Two-orbital bosons with pair exchange on the fishbone chain at filling 1

Each site of the infinite fishbone chain (a backbone of A sites, each with two B sites hanging from it) holds any number of bosons a and b, with n = n_a + n_b. An A site (1/3 of all) has 2 backbone bonds and 2 side bonds, and a B site has 1 side bond.
H = −Σ_backbone K_ij − ¼ Σ_side K_ij + Σ u_i, with K_ij = a_i†a_j + b_i†b_j + h.c. and u = (15/16)n(n − 1) − (3/16)(a†² + b†²)(a² + b²).
Bound e, the lowest energy per site at mean density ⟨n⟩ = 1.

Bounds and percentage ranges are rounded outwards (lower ends down, upper ends up). Gaps and other percentages come from the printed numbers.

Anderson's bound writes H as a sum of overlapping cluster Hamiltonians h, each at least its lowest level. A chemical potential handles the density: replacing u by v = u + 0.2n shifts e by 0.2. Each h conserves N = Σ n, so small N can be diagonalized (levels at or near the minimum are rounded down, to certified floors). For the tail of large N, h is bounded by a sum of one-site floors, since ±K_ij ≤ n_i + n_j, and (a†² + b†²)(a² + b²) ≤ n² gives u ≥ −(15/16)n + ¾n².
A backbone bond has h = −K₁₂ + 0.4(v₁ + v₂). On |b, b⟩, |a, b⟩, |a, a⟩, |b², 0⟩, |ab, 0⟩, |a², 0⟩ (symmetrized) it is [0.16, 0, 0, −2, 0, 0; 0, 0.16, 0, 0, −2, 0; 0, 0, 0.16, 0, 0, −2; −2, 0, 0, 0.76, 0, −0.15; 0, −2, 0, 0, 0.91, 0; 0, 0, −2, −0.15, 0, 0.76]. For N = 0…6 the lowest levels are 0, −0.92, −1.628, −1.989, −2.1283, −1.908, −1.464. For whole n the floor is 0.3n² − 1.295n ≥ 0.7n − 3.285 on each end, so h ≥ 0.7N − 6.57, which is at least −1.67 from N = 7 on.
A side bond, from A to B, has h = −¼K₁₂ + 0.1v₁ + v₂. For N = 0…5 the lowest levels are 0, −0.156, −0.2035, −0.094, 0.127, 0.512. For whole n the floor is 0.075n² − 0.32375n ≥ 0.3n − 1.295 on A and 0.75n² − 0.9875n ≥ 0.3n − 0.5375 on B, so h ≥ 0.3N − 1.8325, which is at least −0.0325 from N = 6 on.
So e ≥ −0.2 + 1/3 × (−2.1283) + 2/3 × (−0.2035) ≥ −1.046.

Trial states bound e from above. The best Gutzwiller product of one-site states that was found has probabilities P(0), P(1), … ≈ 0.086, 0.335, 0.372, 0.167, 0.036, 0.004, <0.001, … with a condensate amplitude of 1.28 on A, and 0.412, 0.550, 0.037, 0.001, <0.001, … with a condensate amplitude of 0.68 on B. From its unrounded amplitudes, on-site energy 0.5855 and hopping −1.3864 give e ≤ −0.800. Products of clusters of 2 and 1 sites, holding 1/2 of the backbone bonds, give −0.811. Matrix-product states of bond dimension 2, 4 and 8 give −0.830, −0.838 and −0.840.

In the table, a cluster's bonds first have equal weights within a class, each with its share of its ends. Then each u, n and bond gets its own weight. The chemical potential is optimized for every entry. Sectors up to the listed N are certified one by one, on symmetric states, which hold the lowest level by Perron–Frobenius. An asterisk means that the tail's floor is reached, so a higher N could do better. Gaps from the reweighted bounds to −0.840 are relative to T = 1.41, the size of the hopping energy in the matrix-product state.
clusters | sites | N ≤ | states in the largest sector | e ≥ (equal) | e ≥ (reweighted) | gap | seconds
bonds | 2, 2 | 18 | 1330 | −1.045 | −0.992* | 11% | 1
pairs of adjacent bonds of one class | 3, 3 | 23 | 49504 | −0.965 | −0.933* | 6.6% | 50

For the pairs of adjacent bonds of one class, leaving the weights of n or of u unoptimized gives −0.938 or −0.947. With all weights free, also making equivalent sites agree on every P(n) up to n = 4 gives −0.931. Thus −0.931 ≤ e ≤ −0.840, and the Gutzwiller bound is too high by 2.8% to 9.3% of T.

With the hopping scaled by s, using reweighted bonds:
s | e ≥ | Gutzwiller e ≤
1/4 | −0.116 | −0.045
1/2 | −0.331 (limited by the tail) | −0.222
3/4 | −0.639 (limited by the tail) | −0.479
5/4 | −1.397 (limited by the tail) | −1.168
3/2 | −1.805 (limited by the tail) | −1.570
2 | −2.710 (limited by the tail) | −2.447
As e is concave in s, the true hopping energy at s = 1 is at least (−2.71 + 0.84)/1 = −1.87 and at most (−0.84 + 0.331)/0.5 = −1.018.